The best order of 6 unequal inverse-square repellers in a linear harmonic trap

6 classical particles move on the x axis: 3 of kind A (charge q = 1, trap energy 0.5x²), 1 of kind B (charge q = 6, trap energy 3x²) and 2 of kind C (charge q = 9, trap energy 4.5x²). A pair at distance r adds qq′/r². Find the order in the ground state, and enclose its energy E₀.

Bounds, including the cost of other orders, are rounded outwards (lower ones down, upper ones up), and the closest rival's energy down and its slack up. Percentages come from the printed bounds.

Clusters first. Write each trap energy as kx²/2. The k total 27, so Lagrange's identity bounds the trap energy below by Σ_pairs kk′r²/54, and each pair can be minimized alone.
pair | number | energy | best r | minimum
AA | 3 | (1/54)r² + 1/r² | 2.711 | 0.2722
AB | 3 | (1/9)r² + 6/r² | 2.711 | 1.6330
AC | 6 | (1/6)r² + 9/r² | 2.711 | 2.4495
BC | 2 | r² + 54/r² | 2.711 | 14.6969
CC | 1 | (3/2)r² + 81/r² | 2.711 | 22.0454
So E₀ ≥ 71.85. The sum of a triple's three such pair energies has the minimum (certified as below) AAA 1.000 (×1), ABA 3.810 (×3), ACA 5.454 (×6), ACB 20.235 (×6), ACC 28.984 (×3), BCC 62.025 (×1). Each pair lies in 4 triples, and dividing the total by 4 gives E₀ ≥ 78.88. The 15 clusters of 4, divided by 6, give 85.98. The 6 clusters of 5, divided by 4, give 92.75.

In a fixed order each pair energy is convex in x′ − x, so it lies above its tangent at trial positions, a constant force 2qq′/r³. The particles then decouple. With G the net force on one from the others, minimizing kx²/2 − Gx gives E ≥ E_trial − Σ (kx − G)²/(2k) for that whole order. Take AACCBA at −4.05, −3.13, −1.61, 0.42, 2.34, 3.87. For each later particle, a row gives the distance, the pair energy and the force on that particle.
A₁ | 0.92, 1.1815, 2.568 | 2.44, 1.5117, 1.239 | 4.47, 0.4504, 0.202 | 6.39, 0.1469, 0.046 | 7.92, 0.0159, 0.004
A₂ | 1.52, 3.8954, 5.126 | 3.55, 0.7141, 0.402 | 5.47, 0.2005, 0.073 | 7, 0.0204, 0.006
C₃ | 2.03, 19.6559, 19.365 | 3.95, 3.461, 1.752 | 5.48, 0.2997, 0.109
C₄ | 1.92, 14.6484, 15.259 | 3.45, 0.7561, 0.438
B₅ | 1.53, 2.5631, 3.35
particle | G | kx | slack
A₁ | −4.059 | −4.05 | 4.05×10⁻⁵
A₂ | −3.039 | −3.13 | 0.00414
C₃ | −14.861 | −14.49 | 0.00765
C₄ | 4.272 | 3.78 | 0.0134
B₅ | 13.78 | 14.04 | 0.00563
A₆ | 3.907 | 3.87 | 0.000685
The rows' pair energies sum to 3.3064 + 4.8304 + 23.4166 + 15.4045 + 2.5631, and the trap adds 49.4732. The minimum for AACCBA is therefore in [98.962, 98.995].

trial for AACCBA | lower | upper | gap/E₀
equal spacing 1.6 from −4.4, matched to the equilibrium | 35 | 108 | 74%
equilibrium rounded to 0.1 | 98.68 | 99.05 | 0.37%
equilibrium rounded to 0.01 | 98.962 | 98.995 | 0.033%
equilibrium rounded to 0.001 | 98.99178 | 98.99192 | 0.00014%
Measured from the final upper bound, the cluster bounds leave 27%, 20%, 13% and 6.3%.

The closest rival, AABCCA, taken at −4.22, −3.32, −2.01, −0.15, 1.91, 3.68, has the unbalanced forces 0.016, 0.029, −0.132, 0.114, 0.092, −0.039, so it can't go below its energy less its slack, 99.709 − 0.004 = 99.705. Certifying all 30 orders (up to reflection) at their equilibria, in interval arithmetic, took 0.04 s. The table has the lowest 14 and the highest two.
rank | order | spacings | E, at least
1 | AACCBA | 0.92, 1.51, 2.04, 1.91, 1.54 | 98.99189
2 | AABCCA | 0.90, 1.31, 1.86, 2.06, 1.76 | 99.709
3 | AAACCB | 0.87, 0.77, 1.37, 2.02, 1.97 | 100.85
4 | AACBCA | 0.92, 1.50, 1.81, 1.83, 1.75 | 101.04
5 | ABACCA | 1.51, 1.12, 1.24, 2.05, 1.76 | 101.55
6 | ABCACA | 1.53, 1.90, 1.23, 1.25, 1.75 | 101.61
7 | AACCAB | 0.92, 1.51, 2.03, 1.26, 1.15 | 101.83
8 | AACACB | 0.92, 1.50, 1.23, 1.22, 1.95 | 102.38
9 | AAABCC | 0.86, 0.75, 1.18, 1.82, 2.09 | 102.98
10 | AABCAC | 0.90, 1.30, 1.85, 1.24, 1.26 | 103.57
11 | AAACBC | 0.87, 0.77, 1.36, 1.79, 1.86 | 103.62
12 | AABACC | 0.89, 1.29, 1.09, 1.21, 2.07 | 104.00
13 | ACABCA | 1.74, 1.21, 1.05, 1.81, 1.75 | 104.15
14 | ACACAB | 1.74, 1.24, 1.22, 1.25, 1.15 | 104.51
29 | CAABAC | 1.15, 0.59, 0.97, 1.04, 1.21 | 114.49
30 | CAAABC | 1.12, 0.56, 0.55, 0.94, 1.79 | 116.57
The first equilibrium's energy is at most 98.99190. So 98.99189 ≤ E₀ ≤ 98.99190, and the ground state is AACCBA. Any inequivalent order costs at least 0.71 more, about 0.72% of E₀.